Consistent marginals for the spin-1 Ising–Heisenberg sawtooth chain with a field along z

Each cell n ∈ ℤ has spins aₙ and bₙ of length 1 (ħ = 1), and

H = Σₙ [aₙ·bₙ + bₙ·aₙ₊₁ + 2 aᶻₙaᶻₙ₊₁ − 3 (aᶻₙ + bᶻₙ)].

Bound the ground-state energy per cell, e, by requiring a cluster's density matrix to look translation invariant.

Gaps and percentages come from the printed, rounded numbers, unless stated otherwise.

On the consecutive sites a₁, b₁, a₂, b₂, a₃ (written a₁…a₃), sharing each term equally among its copies gives

K = (1/2) (a₁·b₁ + a₂·b₂ + b₁·a₂ + b₂·a₃) + aᶻ₁aᶻ₂ + aᶻ₂aᶻ₃ − aᶻ₁ − aᶻ₂ − aᶻ₃ − (3/2) (bᶻ₁ + bᶻ₂),

whose translates add up to H. The lowest sectors of K begin at −4.398 for total Sᶻ = 1 (45 states), −5.283 for 2 (30) and −6.17133 for 3 (15). So e ≥ −6.1714 (bounds are verified and rounded outwards). Averaged over translations, the true state has the same reduced density matrix (marginal) on a₁b₁a₂ and a₂b₂a₃, and minimizing ⟨K⟩ under that condition raises the bound to −5.2120. To see what matters, each row below requires one more operator to have the same mean on all its copies in the cluster. Each was picked for its gain and simplicity, from up to 13 tried at that step.

operator | copies' means in the previous optimal density matrix | e ≥ | part of the full gain so far | lost if only this row is dropped (from unrounded values)
aᶻₙ | 1.00, −0.94, 1.00 | −5.2548 | 96% | 39%
(aₙ·bₙ)² | 1.85, 1.70 | −5.2492 | 96% | 0.8%
(aᶻₙ)²(bᶻₙ)² | 0.941, 0.909 | −5.2347 | 98% | 2%
(bᶻₙ)²(aᶻₙ₊₁)² | 0.911, 0.947 | −5.2228 | 99% | 1%

The multipliers of these conditions add terms that cancel between translates. Rounded, they give the certificate

K′ = 0.5 a₁·b₁ + 0.5 a₂·b₂ + 0.5 b₁·a₂ + 0.5 b₂·a₃ + aᶻ₁aᶻ₂ + aᶻ₂aᶻ₃ − 0.6 aᶻ₁ − 1.55 aᶻ₂ − 0.85 aᶻ₃ − 1.5 bᶻ₁ − 1.5 bᶻ₂ + 0.1 (a₁·b₁)² − 0.1 (a₂·b₂)² + 0.75 (aᶻ₁)²(bᶻ₁)² − 0.75 (aᶻ₂)²(bᶻ₂)² − 0.55 (bᶻ₁)²(aᶻ₂)² + 0.55 (bᶻ₂)²(aᶻ₃)².

The lowest sectors of K′ begin at −5.23524 for total Sᶻ = 1, −5.231 for 2 and −5.211 for 3. So e ≥ −5.2353. The last row's −5.2228 uses the multipliers before rounding, and the full −5.2120 uses all the conditions, in separate certificates.

Matrix-product states of bond dimension χ give e ≤ −5.2006 (χ = 2), −5.2057 (χ = 4) and −5.2058 (χ = 8 to 32). The best product state found has −5.0000, so the correlation energy is about 0.2058. The table's three lower bounds impose no condition, equal means for the terms of H, and equal marginals. The gap from the third to −5.2058 is given relative to the correlation energy.

best cluster tried of each length | states | no condition | terms of H | marginals | gap | time
a₁b₁a₂ | 27 | −5.376 | −5.376 | −5.376 | 83% | 0.3 s
a₁…b₂ | 81 | −6.407 | −5.287 | −5.256 | 24% | 0.09 s
a₁…a₃ | 243 | −6.1714 | −5.2491 | −5.2120 | 3.0% | 0.2 s
a₁…b₃ | 729 | −5.818 | −5.2096 | −5.2070 | 0.58% | 1 s

Hence −5.2070 ≤ e ≤ −5.2058. The lower bound comes from the marginals on a₁…b₃, by a separate certificate that is not printed. On a₁…b₃, operators outside H close 68% of the gap left at −5.2096.

uncertified mean | optimum on 5 spins | on 6 | trial state
aₙ·bₙ | −0.207 | −0.196 | −0.192
bₙ·aₙ₊₁ | −0.207 | −0.196 | −0.192
aᶻₙaᶻₙ₊₁ | −0.900 | −0.908 | −0.911
aᶻₙ | 0.047 | 0.044 | 0.043
bᶻₙ | 0.952 | 0.956 | 0.957
(aₙ·bₙ)² | 1.706 | 1.696 | 1.695
(aᶻₙ)²(bᶻₙ)² | 0.930 | 0.934 | 0.936
(bᶻₙ)²(aᶻₙ₊₁)² | 0.930 | 0.934 | 0.936

The optimum has entropy 1.00 bits on a₁…a₃ but 1.29 on a₁b₁a₂, a drop that no translation-invariant state can have. On a₁…b₃ the drop is 0.068 bits.

With coefficient g on O = aᶻₙ + bᶻₙ, equal marginals within a₁…b₃ and freshly optimized trial states with χ ≤ 16 give:

g | e ≥ | e ≤ | product state | gap | ⟨O⟩ at the optimum | in the trial state
−0.75 | −3.113 | −3.071 | −2.789 | 15% | 0.468 | 0.500
−1.5 | −3.7075 | −3.7058 | −3.5000 | 0.83% | 0.999 | 1.000
−3 | −5.2070 | −5.2058 | −5.0000 | 0.58% | 1.000 | 1.000
−4.5 | −6.7069 | −6.7058 | −6.5000 | 0.53% | 1.000 | 1.000
−6 | −8.300 | −8.263 | −8.113 | 25% | 1.559 | 1.560